Is there a gap in a chain of 3 species with biased exchange?

Each site of an infinite chain has the states |0⟩, |1⟩, |2⟩, and H = Σhᵢ, where hᵢ acts on 2 consecutive sites as P₁ + P₂ + 3P₃, with orthogonal projectors on
P₁: |01⟩ − 2|10⟩
P₂: 2|02⟩ − 3|20⟩
P₃: |12⟩ − 3|21⟩
Bound Δ, the infimum of the positive spectrum over all finite defects and domain walls between zero-energy states.

All bounds are rounded outwards (lower ones down, upper ones up). The factor after “at least” comes from the printed bounds, and is rounded down.

The moves conserve the counts N(1) and N(2). Up to period 3, the repeating patterns on which no term acts are 0, 1 and 2.

Upper bounds. H maps a finite defect in such patterns only to other shapes and positions of it, and any positive level among these is at least Δ (z is the Bloch phase per step, tried at ±1). A search of hundreds of defects for low levels gave these examples:
- …111 2 111… only hops, in steps of 1. On it 10H = 30 − 9z − 9z⁻¹. At z = 1 this is 6/5.
- …000 1 000… only hops, in steps of 1. On it 5H = 5 − 2z − 2z⁻¹. At z = 1 this is 1/5.
- …000 2 000… only hops, in steps of 1. On it 13H = 13 − 6z − 6z⁻¹. At z = 1 this is 1/13.

On 3 sites, h₁+h₂ splits the strings on which it acts into connected classes:
001 010 100 (and 1 more with this spectrum): [[1,−2,0], [−2,5,−2], [0,−2,4]]/5, eigenvalues 0, 3/5, 7/5
002 020 200 (and 1 more with this spectrum): [[4,−6,0], [−6,13,−6], [0,−6,9]]/13, eigenvalues 0, 7/13, 19/13
012 021 102 120 201 210: [[65,−117,−52,0,0,0], [−117,391,0,0,−60,0], [−52,0,144,−60,0,0], [0,0,−60,129,0,−117], [0,−60,0,0,116,−52], [0,0,0,−117,−52,455]]/130, eigenvalues 0, 0.516, 0.773, 1.49, 3.37, …
112 121 211 (and 1 more with this spectrum): [[3,−9,0], [−9,30,−9], [0,−9,27]]/10, eigenvalues 0, 21/10, 39/10

Lower bounds. Let εₘ be the least nonzero level of m consecutive terms with open ends. Terms more than 1 apart commute, so their products are ≥ 0, and ‖h‖ ≤ 3. Squaring the block and adding its translates, as Knabe did, then gives Δ ≥ (mεₘ − 3)/(m − 1), which no length below makes positive. A semidefinite program also finds a γ for which H² − γH splits into positive m-term pieces and positive distant products, so Δ ≥ γ.
m | largest matrix | εₘ ≥ | in the class of | unknowns in the program | γ | seconds
2 | 6 | 0.5157 | 012 | 3 | 0.0769230 | 0.03
3 | 12 | 0.3292 | 0122 | – | not run | 0.01
4 | 30 | 0.2406 | 01222 | – | not run | 0.02
5 | 90 | 0.1919 | 012222 | – | not run | 0.05
6 | 210 | 0.1622 | 0122222 | – | not run | 0.2

A short certificate, checked exactly, is M = {h₁,h₂} + ΣᵢΣ_P aᵢ(P) g(P) Pᵢ ≥ 0, where h = Σg(P) P:
projector | g | a₁, a₂ | g − Σa
P₁ | 1 | 2/3, 10/39 | 1/13
P₂ | 1 | 6/13, 6/13 | 1/13
P₃ | 3 | 1, 25/13 | 1/13
The anticommutators have total weight 1 at distance 1, as in H², and farther terms commute and have products ≥ 0. So the translates of M add up to at most H² − (1/13)H, and Δ ≥ 1/13. On each class of connected states on which a term acts, M is
001 010 100 (and 1 more with this spectrum): [[50,−178,156], [−178,642,−572], [156,−572,520]]/975, characteristic polynomial x(24375x² − 30300x + 224), eigenvalues 0, 0.00744, 1.24
002 020 200 (and 1 more with this spectrum): [[24,−60,36], [−60,150,−90], [36,−90,54]]/169, eigenvalues 0 (×2), 228/169
012 021 102 120 201 210: eigenvalues 0, 0.00160, 0.0234, 1.55, 7.63, …
112 121 211 (and 1 more with this spectrum): [[750,−2601,1053], [−2601,9246,−4329], [1053,−4329,3510]]/1300, eigenvalues 0, 0.968, 9.42

The certificate meets the last defect's level, so Δ = 1/13 exactly. The level ε₆ exceeds Δ by a factor of at least 2.1.